First hole band in a continuum model of alternately twisted trilayer WS₂ at 3°, with a 20 meV bias

Take a moiré period of 6.1 nm and a mass of 0.4 mₑ, rounded so that a wave p = (h, j), in reciprocal vectors 60° apart, costs 135|p|² = 135(h² + hj + j²) meV. Summing over g = (1, 0), (−1, 1), (0, −1), and with illustrative couplings, one valley's holes see −42 Σ cos(g·r + 50°) + 10 in layer 1, −84 Σ cos(g·r − 50°) in layer 2 and −42 Σ cos(g·r + 50°) − 10 in layer 3. Tunnelling out of layer 2 multiplies by −9 Σ exp(iq·r), over q = (−1/3, −1/3), (2/3, −1/3), (−1/3, 2/3). Bloch vector k has p = k + G + K in layers 1 and 3 and k + G − K in layer 2, with K = (1/3, 1/3). G is any reciprocal vector. With bands E₁(k) ≤ E₂(k) ≤ …, bound the first one's width W and the gap Δ = min E₂ − max E₁, and test whether the band is topological.

Bounds not marked as approximate are rounded outwards (lower ones down, upper ones up), scaled squared distances up and margins down. Percentages and bounds on W and Δ come from the printed numbers.

The potential is at least −162 and the tunnelling at most 38.2 in norm, so H ≥ 135|p|² − 200.2. Using that on the waves beyond a cutoff, in the Schur complement, gives a lower matrix to set against Ritz's. At Γ and ±K, combine each wave with its turns by 120°, which takes (1, 0) to (−1, 1), and by 240°, weighted by 1, ωᵐ and ω²ᵐ, with ω = exp(2πi/3). H conserves this rotation index m, and the waves with |p|² ≤ 1/3 give these small matrices:

k | m | layer: diagonal entry | size of coupling | lowest level ≤ | with more waves
Γ | 0 | 1: 45 + 10 − 42 cos 50° ≈ 28.00; 2: 45 − 84 cos 50° ≈ −8.99; 3: 45 − 10 − 42 cos 50° ≈ 8.00 | 18, 18 | −24.9 | [−48.9, −48.8]
Γ | 1 | 1: 45 + 10 − 42 cos 170° ≈ 96.36; 2: 45 − 84 cos 170° ≈ 127.72; 3: 45 − 10 − 42 cos 170° ≈ 76.36 | 9, 9 | 74.8 | [42.4, 42.5]
Γ | 2 | 1: 45 + 10 − 42 cos 290° ≈ 40.64; 2: 45 − 84 cos 290° ≈ 16.27; 3: 45 − 10 − 42 cos 290° ≈ 20.64 | 9, 9 | 7.7 | [−2.1, −2.0]
K | 0 | 1: 45 + 10 − 42 cos 50° ≈ 28.00; 2: 0; 3: 45 − 10 − 42 cos 50° ≈ 8.00 | 9√3, 9√3 | −15.7 | [−59.5, −59.4]
K | 1 | 1: 45 + 10 − 42 cos 290° ≈ 40.64; 3: 45 − 10 − 42 cos 290° ≈ 20.64 | 0 | 20.7 | [15.0, 15.1]
K | 2 | 1: 45 + 10 − 42 cos 170° ≈ 96.36; 3: 45 − 10 − 42 cos 170° ≈ 76.36 | 0 | 76.4 | [50.0, 50.1]
−K | 0 | 1: 10; 2: 45 − 84 cos 50° ≈ −8.99; 3: −10 | 9√3, 9√3 | −28.4 | [−53.3, −53.2]
−K | 1 | 2: 45 − 84 cos 290° ≈ 16.27 | – | 16.3 | [0.8, 0.9]
−K | 2 | 2: 45 − 84 cos 170° ≈ 127.72 | – | 127.8 | [53.5, 53.6]

In the whole zone |k| ≤ 1/√3, and one lower matrix serves for all levels below 7 if the omitted waves lie higher:

waves | omitted waves at least | upper − lower for E₁ and E₂ at the corners
36 | 135(√(13/3) − 1/√3)² − 200.2 ≈ 105 | up to about 11
63 | 135(√(19/3) − 1/√3)² − 200.2 ≈ 307 | up to about 0.36
108 | 135(√(31/3) − 1/√3)² − 200.2 ≈ 739 | up to about 0.0076

The rotations and a mirror with complex conjugation leave 1/6 of the zone, a triangle with corners Γ = (0, 0), K′ = (2/3, −1/3) and K = (1/3, 1/3) (K′ is equivalent to −K). Cut it into cells, and let μ ≤ E₁ be the lower matrix's least eigenvalue. For any point c, μ − 135|k − c|² is concave in k, so its least value at the corners bounds the whole cell. With rounded entries, four triangles give E₁ ≥ −64.8:

corners | μ there | c | 135 × squared distance to c | least difference
Γ, (1/3, −1/6), (1/6, 1/6) | −48.9, −52.2, −54.7 | (0.22, 0.04) | 8.0, 4.4, 1.7 | −56.9
(1/6, 1/6), (1/3, −1/6), K | −54.7, −52.2, −59.5 | (0.33, 0.14) | 3.2, 12.6, 5.2 | −64.8
(1/3, −1/6), (1/2, 0), K | −52.2, −55.8, −59.5 | (0.33, 0.14) | 12.6, 3.4, 5.2 | −64.8
(1/3, −1/6), K′, (1/2, 0) | −52.2, −53.3, −55.8 | (0.52, −0.13) | 5.9, 4.5, 2.0 | −58.1

From above, freeze each cell's lowest state at its centre. Its energy is convex in k, so the corners prove E₁ ≤ −42.8:

corners | frozen state's energy there
Γ, (1/3, −1/6), (1/6, 1/6) | −43.6, −47.8, −49.7
(1/6, 1/6), (1/3, −1/6), (1/3, 1/12) | −52.5, −46.3, −54.9
(1/6, 1/6), (1/3, 1/12), K | −53.2, −55.1, −57.0
(1/3, −1/6), K′, K | −46.7, −42.8, −43.9

E₂ is bounded from below like E₁, after adding to the lower matrix a large multiple of the projector on the centre's lowest state, which has rank one. Conversely, E₁ ≤ −59.4506 at K, E₁ ≥ −48.8331 at Γ and E₂ ≤ −17.6317 at −K, so Δ ≤ 31.2014 and W ≥ 10.6175. The slack is the distance to that, as a share of it. Now bisect the worst cell repeatedly, each half keeping its parent's bound if that is better. Here the corner values and distances aren't rounded.

triangles, at most | min E₁ ≥ | max E₁ ≤ | min E₂ ≥ | W ≤ | slack | time
4 | −64.7 | −42.8 | −18.5 | 21.9 | 106% | 0.3 s
16 | −59.50 | −48.45 | −17.64 | 11.05 | 4.1% | 1.1 s
64 | −59.4529 | −48.8325 | −17.6322 | 10.6204 | 0.027% | 3.0 s

So 10.6175 ≤ W ≤ 10.6204 and 31.2003 ≤ Δ ≤ 31.2014 meV. The band is isolated, with Δ/W ≥ 2.9, and has m = 0, 0 and 0 at Γ, K and −K. Up to sign, their sum is the Chern number modulo 3, so that is a multiple of 3, perhaps zero.

As the phase varies from its 50°, these are the lowest state's m and the least margin by which it lies below the next:

phase | Γ | K | −K
10° | 0, by 80 | 0, by 82 | 0, by 67
40° | 0, by 63 | 0, by 69 | 0, by 46
70° | 2, by 18 | 0, by 52 | 1, by 0.34
100° | 2, by 59 | 0, by 63 | 1, by 43
130° | 2, by 63 | 0, by 66 | 1, by 49
160° | 2, by 45 | 0, by 52 | 1, by 22

So bands 1 and 2 touch at Γ and −K between 40 and 70°.